A dilute three-dimensional Bose gas with a hard core and one repulsive step

Spinless bosons fill space, with ħ = mass = 1 and a pair potential v(r) that is infinite for r < 0.6, 9 up to r = 1 and 0 beyond. We bound the ground-state energy per particle, e, in the thermodynamic limit, at the densities n = 0.0005, n = 5×10⁻⁷, n = 2×10⁻¹¹ and n = 10⁻¹⁶.

Bounds on e are rounded outwards (lower ones down, upper ones up), and the gaps between them come from the printed numbers. Each k² is rounded down.

Solve ∇²f = vf outwards, with sinh(κr)/r and cosh(κr)/r, κ = √v: κ = 3 gives f′/f = 2.599 at r = 1. Matching 1 − a/r gives the scattering length a = 2.599/3.599 = 0.7221. Energies marked * are in units of the dilute limit, 2πna.

Dyson's lemma. If −∇²f + vf = k²f has f > 0 and f′ ≥ 0 up to R, then integrating along rays in the other particles' Voronoi cells gives H ≥ k²X/2, where X counts the particles with a neighbour within R. The others form a packing, so their share is at most √2/(nR³) (Hales), and e ≥ k²(1 − share)/2.

From above, take such an f with f′(b) just above 0, scaled to 1 from b on. Its product over pairs has e = (n/2)∫g(v − ½∇²ln f) (Jackson–Feenberg). The bracket is nonnegative, and as f ≤ 1 the pair distribution obeys g ≤ f²/(1 − h)², with h = n∫(1 − f²). So e ≤ e₂/(1 − h)², where e₂ = (n/2)∫(f′² + vf²).

Quantity | n = 0.0005 | n = 5×10⁻⁷ | n = 2×10⁻¹¹ | n = 10⁻¹⁶
na³ | 0.000188 | 1.88×10⁻⁷ | 7.53×10⁻¹² | 3.77×10⁻¹⁷
R | 17 | 180 | 5500 | 320000
k² | 0.000476 | 3.74×10⁻⁷ | 1.3×10⁻¹¹ | 6.61×10⁻¹⁷
packed share | 0.5757 | 0.485 | 0.425 | 0.4316
e* ≥ | 0.0445 | 0.0424 | 0.0411 | 0.0414
b | 6 | 60 | 2000 | 100000
h | 0.03483 | 0.00330 | 0.000146 | 1.82×10⁻⁶
e₂* | 1.16451 | 1.0146 | 1.00043 | 1.0000
e* ≤ | 1.2501 | 1.0214 | 1.0008 | 1.0001

Cells (Lieb–Yngvason). In Neumann cells of side ℓ, keep a share η of the kinetic energy, with gap Δ = ηπ²/(2ℓ²), and turn the rest into UX, with U = (1 − η)k²/2. In the constant state |0⟩ of p particles, let q be the chance that a pair is within R, and q₀ ≤ 1 its value without walls. Then ⟨X⟩ ≥ x = p(q/q₀)(1 − (1 − q₀)^(p−1)), and counting pairs gives ⟨X²⟩/⟨X⟩ ≤ w = min(p, p(p − 1)q[2 + (p − 2)(4q₀ + (p − 3)q)]/x). Since X ≥ X|0⟩⟨0|X/⟨X⟩, the cell's energy Eₚ is at least the smaller root of E² − (Δ + Uw)E + ΔUx, and E₁ = 0. If Eₚ ≥ μp − c up to a p at which Eₚ ≥ μp, superadditivity extends that to all p, and e ≥ μ − c/(nℓ³). The tables show a few p, and their x, w and Eₚ* use unrounded inputs.

n = 0.0005: ℓ = 16, R = 6.5, k² = 0.00976 and η = 0.52 give Δ* = 4.42, U* = 1.03 and q = 0.1694. Take μ* = 0.2424.
p | 2 | 4 | 6
x | 0.3389 | 1.516 | 2.924
w | 2.000 | 4.000 | 6.000
Eₚ* | 0.2479 | 0.9047 | 1.457
Eₚ* − μ*p | −0.2369 | −0.0649 | 0.0026
The worst of all p ≤ 6 is p = 1, so e* ≥ 0.2424 − 0.2424/2.048, which certifies 0.124.

n = 5×10⁻⁷: ℓ = 190, R = 56, k² = 0.0000126 and η = 0.33 give Δ* = 19.9, U* = 1.86 and q = 0.07514. Take μ* = 0.5157.
p | 2 | 3 | 9 | 14
x | 0.1503 | 0.4266 | 3.761 | 7.564
w | 2.000 | 2.567 | 9.000 | 14.00
Eₚ* | 0.2379 | 0.6576 | 4.305 | 7.231
Eₚ* − μ*p | −0.7935 | −0.8895 | −0.3363 | 0.0112
The worst of all p ≤ 14 is p = 3, so e* ≥ 0.5157 − 0.8895/3.4295, which certifies 0.256.

n = 2×10⁻¹¹: ℓ = 8400, R = 1100, k² = 1.62×10⁻⁹ and η = 0.14 give Δ* = 108, U* = 7.68 and q = 0.008082. Take μ* = 1.065.
p | 2 | 5 | 11 | 23 | 35
x | 0.01616 | 0.1594 | 0.8523 | 3.710 | 8.264
w | 2.000 | 2.192 | 3.046 | 6.817 | 13.70
Eₚ* | 0.1087 | 1.067 | 5.617 | 22.27 | 39.41
Eₚ* − μ*p | −2.0213 | −4.258 | −6.098 | −2.225 | 2.135
The worst of all p ≤ 35 is p = 11, so e* ≥ 1.065 − 6.098/11.85408, which certifies 0.550.

n = 10⁻¹⁶: ℓ = 820000, R = 48000, k² = 1.95×10⁻¹⁴ and η = 0.053 give Δ* = 857, U* = 20.4 and q = 0.0007859. Take μ* = 1.585.
p | 2 | 27 | 55 | 131 | 206
x | 0.001572 | 0.5460 | 2.283 | 12.68 | 30.50
w | 2.000 | 2.583 | 4.442 | 16.26 | 38.34
Eₚ* | 0.03054 | 10.59 | 44.08 | 231.2 | 447.0
Eₚ* − μ*p | −3.13946 | −32.205 | −43.095 | 23.565 | 120.49
The worst of all p ≤ 206 is p = 55, so e* ≥ 1.585 − 43.095/55.1368, which certifies 0.803.

Result | n = 0.0005 | n = 5×10⁻⁷ | n = 2×10⁻¹¹ | n = 10⁻¹⁶
e* ≥, cells reoptimized for Temple's Ux(Δ − Uw)/(Δ − Ux) | 0.0701 | 0.231 | 0.537 | 0.801
best gap/upper bound | 90% | 75% | 45% | 20%